Bounds on ground-state correlations in the Hubbard model of polythienoacene

An infinite chain of C2S units is modelled by one π orbital on each of the sites A, B (carbon); C (sulfur). Each cell's bonds, with the far end's cell offset in brackets, are of three types:
  α: A–B, with t = 2.6
  β: B–A(1), with t = 2.2
  γ: A–C, C–B(1), with t = 1.7
Coordination numbers are 3 for A and B, and 2 for C.

  H = −Σ_bonds t T_ij + Σ_sites (U/2) q_i²,

with T_ij = Σ_σ (c†_iσ c_jσ + h.c.) and q_i = n_i − Z_i. Here U = 5; Z = 1 on A and B; Z = 2 on C. Energies are in eV. There are n = 4/3 electrons per site, or 4 per cell, and e is the ground-state energy per site. What can be proved about ⟨q(A0)²⟩ and ⟨T(A0,C0)⟩ and about other local means, in any ground state averaged over the translations and point symmetries of H? Sites are named by position, so B1 is site B of cell 1.

Bounds and proved ranges are rounded outwards (lower ends down, upper ends up), and a tiny safety margin can shift even round values. Percentages and ratios come from the printed numbers.

Averaging also over spin rotations changes none of the means bounded here. The state's expectation values (moments) have the given density, and obey four more kinds of constraint. Minimizing and maximizing a mean over all symmetric moments that do so is a semidefinite program, whose dual certifies the range.

Positivity: ⟨O†O⟩ ≥ 0 for every O on one bond, and for all linear combinations of the following. Operators are taken from windows: those of radius 0 to 2, counted in bonds, around the site A0 hold 1, 4 and 9 sites. The largest supplies c_i; b_i. That of radius 1 supplies S_i; {n_i, n_i²}; c_i c_i; c†_i c_j; c_i c_j; ñ_i c_j; S_i c_j; c†_i c_j c_j; S_i S_j; c†_i c_j c_k; S_i c_l. Here a pair i, j is a bond; a triple i, j, k is any three connected sites; l is two bonds from i; ñ_i = n_i − 1; b_iσ = (2n_i,−σ − 1)c_iσ; S is the spin. Adjoints and all spin components are included. Positivity is also imposed for all O on the sites A0 B0 A1, A0 B0 C0, B0 A1 C1 and A0 C0 B1. These involve 764 moments and give e ≥ −1.8372.

Energy: a ground state lies below every trial state. Uncorrelated sites, filled at random so as to minimize just the on-site terms, have energy 0. A Hartree–Fock state with no appreciable local spins and about equal densities on equivalent sites gives e ≤ −1.6520. Matrix-product states of bond dimension 16, 40 and 100 give e ≤ −1.7464, −1.7587 and −1.7592. So the moments' energy is held below −1.7592.

Stationarity: ⟨[H, O]⟩ = 0 for every number-conserving O. A search among O of low degree gave 46 independent equations with no new moments, raising the bound to −1.8362. Of five simple examples, the three most violated without stationarity follow. We write P_ij = c†_i↑ c†_i↓ c_j↓ c_j↑ + h.c., X_ij = Σ_σ (c†_iσ c_jσ + h.c.)(n_i,−σ − ½), Y_ij = Σ_σ (c†_iσ c_jσ + h.c.)(n_i,−σ − n_j,−σ)², S_ij = ½ c†_i σ c_j + h.c. (σ being the Pauli matrices) and R_kij = c†_k↑ c†_k↓ (c_i↓ c_j↑ + c_j↓ c_i↑) + h.c.
O = Σ_σ (n_i,−σ − ½) c†_iσ c_jσ − h.c., with i = B1, j = A1, gives after merging equivalent terms
  −2.6 + 5.2⟨q(A1)²⟩ − 2.6⟨q(A1) q(B1)⟩ + 10.4⟨S(A1)·S(B1)⟩ + 5.2⟨P(A1,B1)⟩ + 2.5⟨Y(A1,B1)⟩ + 1.7⟨X(B1,C1)⟩ + 2.2⟨X(A1,A2)⟩ − 1.1⟨q(B1) T(A1,A2)⟩ + 4.4⟨S(B1)·S(A1,A2)⟩ + 2.2⟨R(B1,A1,A2)⟩ − 0.85⟨q(B1) T(C0,A1)⟩ + 3.4⟨S(B1)·S(C0,A1)⟩ + 1.7⟨R(B1,C0,A1)⟩ = 0.
From the best trial state's unrounded means these terms are about −2.600, 1.971, 0.456, −3.001, 0.938, 2.740, −0.056, −0.030, 0.296, −1.144, 0.579, 0.186, −0.662 and 0.327, which cancel to three decimals. Without stationarity, the moments found at the lowest and highest ⟨q(A0)²⟩ make it −2.21 and 2.10.
O = Σ_σ (n_i,−σ − ½) c†_iσ c_jσ − h.c., with i = A1, j = B0, gives after merging equivalent terms
  −2.2 + 4.4⟨q(A0)²⟩ + 2.6⟨X(A1,A0)⟩ − 2.2⟨q(B0) q(A1)⟩ + 8.8⟨S(B0)·S(A1)⟩ + 4.4⟨P(B0,A1)⟩ + 2.5⟨Y(B0,A1)⟩ + 1.7⟨X(B0,C1)⟩ − 1.3⟨q(A1) T(B0,B1)⟩ + 5.2⟨S(A1)·S(B0,B1)⟩ + 2.6⟨R(A1,B0,B1)⟩ − 0.85⟨q(A1) T(B0,C1)⟩ + 3.4⟨S(A1)·S(B0,C1)⟩ + 1.7⟨R(A1,B0,C1)⟩ = 0.
From the best trial state's unrounded means these terms are about −2.200, 1.668, 0.060, 0.146, −0.893, 0.316, 1.303, 0.001, 0.350, −1.353, 0.684, 0.109, −0.387 and 0.196, which cancel to three decimals. Without stationarity, the moments found at the lowest and highest ⟨q(A0)²⟩ make it −1.63 and 1.54.
O = Σ_σ (n_i,−σ − ½) c†_iσ c_jσ − h.c., with i = A1, j = C1, gives after merging equivalent terms
  −1.7 − 1.7⟨q(A1)⟩ + 3.4⟨q(A1)²⟩ − 1.7⟨q(A1) q(C1)⟩ + 6.8⟨S(A1)·S(C1)⟩ + 3.4⟨P(A1,C1)⟩ + 5⟨X(A1,C1)⟩ + 2.5⟨Y(A1,C1)⟩ + 1.7⟨X(A1,B2)⟩ − 1.3⟨q(A1) T(B1,C1)⟩ + 5.2⟨S(A1)·S(B1,C1)⟩ + 2.6⟨R(A1,B1,C1)⟩ − 1.1⟨q(A1) T(B0,C1)⟩ + 4.4⟨S(A1)·S(B0,C1)⟩ + 2.2⟨R(A1,B0,C1)⟩ = 0.
Without stationarity, the moments found at the lowest and highest ⟨q(A0)²⟩ make it −0.58 and 0.68.

Stability: the state is a ground state of H − μN for some chemical potential μ, so ⟨O†[H − μN, O]⟩ ≥ 0. This is imposed for linear combinations of one-site operators from the window of radius 1. Since μ is unknown, they have to conserve N. For Hermitian O it is the sum rule ⟨[O, [H, O]]⟩ ≥ 0:
  O = q(A1) gives 2.6⟨T(A1,B1)⟩ + 1.7⟨T(A1,C1)⟩ + 2.2⟨T(B0,A1)⟩ ≥ 0.

The table has the proved ranges as constraints are added, and then as some are weakened again.
constraints | ⟨q(A0)²⟩ | ⟨T(A0,C0)⟩ | seconds
single bonds and energy | 0.072 to 0.813 | −0.491 to 1.381 | 0.2
positivity and energy | 0.264 to 0.484 | 0.361 to 0.791 | 11
+ stationarity | 0.340 to 0.423 | 0.526 to 0.657 | 11
+ stability | 0.340 to 0.423 | 0.526 to 0.657 | 11
all four, with the mean-field ceiling −1.6520 | 0.307 to 0.451 | 0.453 to 0.696 | 11
no energy ceiling | 0.080 to 1.000 | −0.001 to 1.024 | 8
no energy ceiling and no stability | 0.080 to 1.000 | −0.868 to 1.024 | 9
For ⟨q(A0)²⟩, stationarity narrows the range by 62%. With no ceiling it is 11 times as wide. For ⟨T(A0,C0)⟩, stationarity narrows the range by 70%. With no ceiling it is 7.8 times as wide, and there stability cuts 46% of the range.

With all constraints, the proved ranges are these, beside uncertified values.
mean | bonds apart | proved range | best trial state | mean field
⟨q(C0)⟩ | 0 | −0.205 to −0.132 | −0.169 | −0.176
⟨q(A0)⟩ | 0 | 0.066 to 0.103 | 0.084 | 0.088
⟨q(A0)²⟩ | 0 | 0.340 to 0.423 | 0.379 | 0.504
⟨q(C0)²⟩ | 0 | 0.138 to 0.222 | 0.176 | 0.191
⟨T(A0,C0)⟩ | 1 | 0.526 to 0.657 | 0.610 | 0.634
⟨T(A0,B0)⟩ | 1 | 1.133 to 1.477 | 1.411 | 1.451
⟨T(B0,A1)⟩ | 1 | 0.765 to 1.217 | 0.849 | 0.920
⟨S(A0)·S(B0)⟩ | 1 | −0.328 to −0.160 | −0.289 | −0.197
⟨S(A0)·S(C0)⟩ | 1 | −0.069 to −0.010 | −0.039 | −0.038
⟨S(B0)·S(A1)⟩ | 1 | −0.248 to −0.048 | −0.101 | −0.079
⟨S(B0)·S(B1)⟩ | 2 | −0.083 to 0.086 | 0.019 | −0.001
⟨q(A0) q(B0)⟩ | 1 | −0.208 to −0.098 | −0.175 | −0.256
⟨q(A0) q(C0)⟩ | 1 | −0.100 to −0.021 | −0.060 | −0.066
⟨q(B0) q(A1)⟩ | 1 | −0.159 to −0.019 | −0.066 | −0.098
⟨q(B0) q(C1)⟩ | 2 | −0.115 to 0.071 | −0.018 | −0.019
⟨P(A0,B0)⟩ | 1 | 0.106 to 0.207 | 0.180 | 0.263

The sign of the spin correlation is antiferromagnetic for ⟨S(A0)·S(B0)⟩, ⟨S(A0)·S(C0)⟩ and ⟨S(B0)·S(A1)⟩, and left open for ⟨S(B0)·S(B1)⟩. The ranges prove, for instance, ⟨q(A0)⟩ > ⟨q(C0)⟩, ⟨q(A0)²⟩ > ⟨q(C0)²⟩, ⟨T(A0,B0)⟩ > ⟨T(A0,C0)⟩ and ⟨T(B0,A1)⟩ > ⟨T(A0,C0)⟩. They exclude the mean-field value of ⟨q(A0)²⟩, ⟨q(A0) q(B0)⟩ and ⟨P(A0,B0)⟩. The energy itself is known to 4.4% of the 1.7592 gained over the uncorrelated sites: −1.8362 ≤ e ≤ −1.7592 eV.